Relaxation rate of a birth–death process with inflow

A count n = 0, 1, 2, … rises by one at rate b(n) = 16 (inflow) and falls by one at rate d(n) = 0.02n(n − 1)(n − 2) + 0.1n(n + 4) (three-body loss + recombination with an excess partner). Bound the generator's gap Δ, with no cut-off on n.

Bounds are rounded outwards (lower ones down, upper ones up), and the constant B in Hardy's inequality is rounded up. Percentages come from the printed bounds.

For any observable f, the differences f(n+1) − f(n) decay under a tridiagonal matrix whose row n is −d(n), a(n) = b(n) + d(n+1), −b(n+1). Constants drop out, so its lowest level is Δ. A positive trial vector with successive ratios v(n) gives Chen's Barta-type bound Δ ≥ inf κ(n), κ = a(n) − d(n)/v(n−1) − b(n+1)v(n).
With v = 1, κ = 0.06n² + 0.14n + 0.5, and runs 0.5, 0.7, 1.02, 1.46, 2.02, 2.7, …. Its least value is at n = 0, so Δ ≥ 1/2.

From π(n+1)/π(n) = b(n)/d(n+1), the equilibrium π runs 2.2×10⁻⁶, 0.000071, 0.00095, 0.0068, 0.030, 0.083, 0.159, 0.214, 0.209, 0.154, 0.087, 0.038, 0.013, 0.0038, …, with median 8. Hardy's inequality gives Δ ≥ 1/(4B), where B is the largest product of a tail's probability and the resistance Σ1/(πb) between it and the median. From the unrounded π, the largest on each side are 0.2799 × 0.6859 for n ≤ 6 and 0.1432 × 0.7046 for n ≥ 10. So Δ ≥ 1/(4 × 0.192) ≥ 1.30.

To force κ ≥ x, take p(n) = b(n+1)v(n) from the pivots p(n) = a(n) − x − b(n)d(n)/p(n−1):
n | b | d | a | p at x = 4.4, rounded down | at 4.5, up
0 | 16 | 0 | 16.5 | 12.1 | 12
1 | 16 | 0.5 | 17.2 | 12.13 | 12.04
2 | 16 | 1.2 | 18.22 | 12.23 | 12.13
3 | 16 | 2.22 | 19.68 | 12.37 | 12.26
4 | 16 | 3.68 | 21.7 | 12.54 | 12.4
5 | 16 | 5.7 | 24.4 | 12.72 | 12.55
6 | 16 | 8.4 | 27.9 | 12.93 | 12.7
7 | 16 | 11.9 | 32.32 | 13.19 | 12.83
8 | 16 | 16.32 | 37.78 | 13.58 | 12.93
9 | 16 | 21.78 | 44.4 | 14.33 | 12.95
10 | 16 | 28.4 | 52.3 | 16.19 | 12.72
11 | 16 | 36.3 | 61.6 | – | 11.44
12 | 16 | 45.6 | 72.42 | – | 4.144
13 | 16 | 56.42 | 84.88 | – | −137.4
As p(10) ≥ b(11), continue with v = 1. Then κ(11 + j) − 4.4 ≥ 0.06j² + 1.46j + 4.9 ≥ 0, so Δ ≥ 4.4. The pivot −137.4 shows that a finite block has a level at or below 4.5, so Δ ≤ 4.5.

The same two tests, with x optimized:
pivots kept | tail v | Δ ≥ | Δ ≤ | width over the best upper bound | seconds
2 | 1 | 0.693 | 14.1 | 299% | 0.04
5 | 1 | 1.88 | 9.23 | 164% | 0.03
7 | 1 | 3.00 | 6.91 | 87% | 0.03
10 | 1 | 4.27 | 4.92 | 15% | 0.03
12 | 1 | 4.462 | 4.545 | 1.9% | 0.04
15 | 1 | 4.48239 | 4.48320 | 0.018% | 0.03
17 | 1 | 4.48253 | 4.48255 | <0.001% | 0.04

So 4.48253 ≤ Δ ≤ 4.48255, a width of under 0.001% of the upper bound. Hardy reaches 29% of that bound, and v = 1 reaches 11%. The test function n has ⟨b⟩/Var n ≈ 16.0/3.30, about 1.08 times that bound (uncertified).